Bounds on the magnetization of the t–J model on the orthogonal-dimer chain at n = 7/8

Spin-½ electrons move on an infinite one-dimensional lattice with sites A, B, C and D in each cell, and the operators c are projected so that no site is doubly occupied. Each cell's bonds, with the far end's cell offset in brackets, are of three types:
  α (sides): A–B, A–C, B–D, C–D, with t = 1, J = 1.5
  β (dimers): B–C, with t = 2, J = 6
  γ (dimers): D–A(1), with t = 2, J = 6
Each site has three bonds.

  H = Σ_bonds [−t T_ij + J(S_i·S_j − (1/4) n_i n_j)],

with T_ij = Σ_σ (c†_iσ c_jσ + h.c.), n_i = n_i↑ + n_i↓ and S_i the spin at i. There are n = 7/8 electrons per site, or 7/2 per cell. Let m be twice the total Sᶻ per site, and e(m) the lowest energy per site at that m. How large can m be in a ground state, with and without a field term −b m?

Bounds are rounded outwards (lower ones down, upper ones up), and the lines' intercepts down. Percentages come from the printed numbers, and the percentage of saturation is rounded up.

Lower bounds come from Anderson's argument. In a symmetry-averaged state equivalent terms have equal means, so one cell of H − μ Σ n_i − 2bSᶻ has the same mean as any cluster operator h with the same total coefficient for each type of term. That mean is at least the lowest level of h over all particle numbers. The equivalent sites are A ~ D and B ~ C. The coefficients are optimized on the sites A0 B0 C0 D0 A1, and then on B0 C0 D0 A1 B1 C1 D1 A2 B2 C2, there with T_ij and S_i·S_j allowed on further pairs, in 11 s a point. Sites are named by position, so B1 is site B of cell 1. Upper bounds are from matrix-product states of bond dimension up to 56. The gap between the two is given relative to the energy 2.1593 that the lowest trial state gains over uncorrelated sites, filled at random. These have energy −0.8613.

At m = 1/8, with sites numbered from 1 as listed, the coefficients on five sites, at μ = −0.8 and b = 2.82, round to
  h = −1.31(T_12 + T_13)/2 − 2.69(T_24 + T_34)/2 − 2 T_23 − 2 T_45 + 1.35(S_1·S_2 + S_1·S_3)/2 + 4.65(S_2·S_4 + S_3·S_4)/2 + 6 S_2·S_3 + 6 S_4·S_5 − 0.49(n_1 n_2 + n_1 n_3)/2 − 1.01(n_2 n_4 + n_3 n_4)/2 − 1.5 n_2 n_3 − 1.5 n_4 n_5 − 0.35 n_1 + 0.67 n_4 + 1.28 n_5 + 1.6(n_2 + n_3)/2 − 0.33 Sᶻ_1 − 5.91 Sᶻ_4 − 5.04 Sᶻ_5 − 11.28(Sᶻ_2 + Sᶻ_3)/2.
With 0, 1, 2, … electrons the lowest levels are about 0.00, −5.66, −8.37, −10.00, −10.491, −10.496. The proved minimum gives e ≥ [−10.4964 − 0.8 × 3.5 + 2.82 × 0.5]/4 = −2.9716. A separate certificate, not shown, has less rounded coefficients, and its own minimum over all particle numbers gives −2.9707.

At m = 3/4, the coefficients on five sites, at μ = −1.34 and b = 3.68, round to
  h = −1.95(T_12 + T_13)/2 − 2.05(T_24 + T_34)/2 − 2 T_23 − 2 T_45 + 2.94(S_1·S_2 + S_1·S_3)/2 + 3.06(S_2·S_4 + S_3·S_4)/2 + 6 S_2·S_3 + 6 S_4·S_5 − 0.94(n_1 n_2 + n_1 n_3)/2 − 0.56(n_2 n_4 + n_3 n_4)/2 − 1.5 n_2 n_3 − 1.5 n_4 n_5 + 0.49 n_1 + n_4 + 1.19 n_5 + 2.68(n_2 + n_3)/2 − 1.56 Sᶻ_1 − 7.47 Sᶻ_4 − 5.69 Sᶻ_5 − 14.72(Sᶻ_2 + Sᶻ_3)/2.
The levels are about 0.00, −5.73, −9.16, −9.56, −9.703, −9.703. The proved minimum gives e ≥ [−9.7031 − 1.34 × 3.5 + 3.68 × 3]/4 ≥ −0.8383. A separate certificate with less rounded coefficients gives −0.8382.

The table's other lower bounds, including all those on 10 sites, come from separate certificates that are not shown. Unless stated otherwise, what follows uses the better lower bound in each row. Full polarization is m = 7/8. Each certificate holds at every m, as a line of slope b below e(m).
m | lower bound, 5 sites | lower bound, 10 sites | upper bound | gap | the better bound's line
0 | −3.0493 | −3.0266 | −3.0206 | 0.28% | −3.0266 + 0.013m
1/8 | −2.9707 | −2.9444 | −2.9368 | 0.35% | −3.0909 + 1.172m
3/8 | −2.2022 | −2.1746 | −2.1579 | 0.77% | −3.441 + 3.377m
1/2 | −1.7563 | −1.7344 | −1.7293 | 0.24% | −3.5529 + 3.637m
5/8 | −1.2974 | −1.2756 | −1.2689 | 0.31% | −3.5794 + 3.686m
3/4 | −0.8382 | −0.8140 | −0.8071 | 0.32% | −3.5875 + 3.698m
7/8 | −0.3537 | −0.3500 | −0.3391 | 0.50% | –
At full polarization any large enough b will do, so no line is listed.

Without a field, no line may lie above a trial energy at the ground state's m. Here the state with m = 0 reaches −3.0206, so m ≤ (−3.0206 + 3.0909)/1.172 ≤ 0.06. That is 7% of saturation at most. By convexity and spin reversal e(0) is the minimum, so full polarization costs at least −0.3500 + 3.0206 = 2.6706 and at most −0.3391 + 3.0266 = 2.6875 per site. To beat the state with m = 1/2, saturation needs b ≥ (−0.3500 + 1.7293)/0.375 ≥ 3.678.

In a field, m minimizes e − bm. A line a + sm and a trial value Φ of e − bm then require a + (s − b)m ≤ Φ.
  At b = 0.8 the state with m = 1/8 reaches −3.0368, so m ≥ (−3.0368 + 3.0266)/(0.013 − 0.8) ≥ 0.01 and m ≤ (−3.0368 + 3.0909)/(1.172 − 0.8) ≤ 0.15.
  At b = 1.5 the state with m = 1/8 reaches −3.1243, so m ≥ (−3.1243 + 3.0909)/(1.172 − 1.5) ≥ 0.10 and m ≤ (−3.1243 + 3.4410)/(3.377 − 1.5) ≤ 0.17.
  At b = 2.2 the state with m = 1/8 reaches −3.2118, so m ≥ (−3.2118 + 3.0909)/(1.172 − 2.2) ≥ 0.11 and m ≤ (−3.2118 + 3.4410)/(3.377 − 2.2) ≤ 0.20.
  At b = 3 the state with m = 1/8 reaches −3.3118, so m ≥ (−3.3118 + 3.0909)/(1.172 − 3) ≥ 0.12 and m ≤ (−3.3118 + 3.4410)/(3.377 − 3) ≤ 0.35.

Convexity also brackets the field that holds a given m between chords:
  m = 1/8: b ≥ (−2.9444 + 3.0206)/0.125 ≥ 0.60 and b ≤ (−2.1579 + 2.9444)/0.25 ≤ 3.15
  m = 3/8: b ≥ (−2.1746 + 2.9368)/0.25 ≥ 3.04 and b ≤ (−1.7293 + 2.1746)/0.125 ≤ 3.57
  m = 1/2: b ≥ (−1.7344 + 2.1579)/0.125 ≥ 3.38 and b ≤ (−0.8071 + 1.7344)/0.25 ≤ 3.71
  m = 5/8: b ≥ (−1.2756 + 1.7293)/0.125 ≥ 3.62 and b ≤ (−0.3391 + 1.2756)/0.25 ≤ 3.75
  m = 3/4: b ≥ (−0.8140 + 1.7293)/0.25 ≥ 3.66 and b ≤ (−0.3391 + 0.8140)/0.125 ≤ 3.80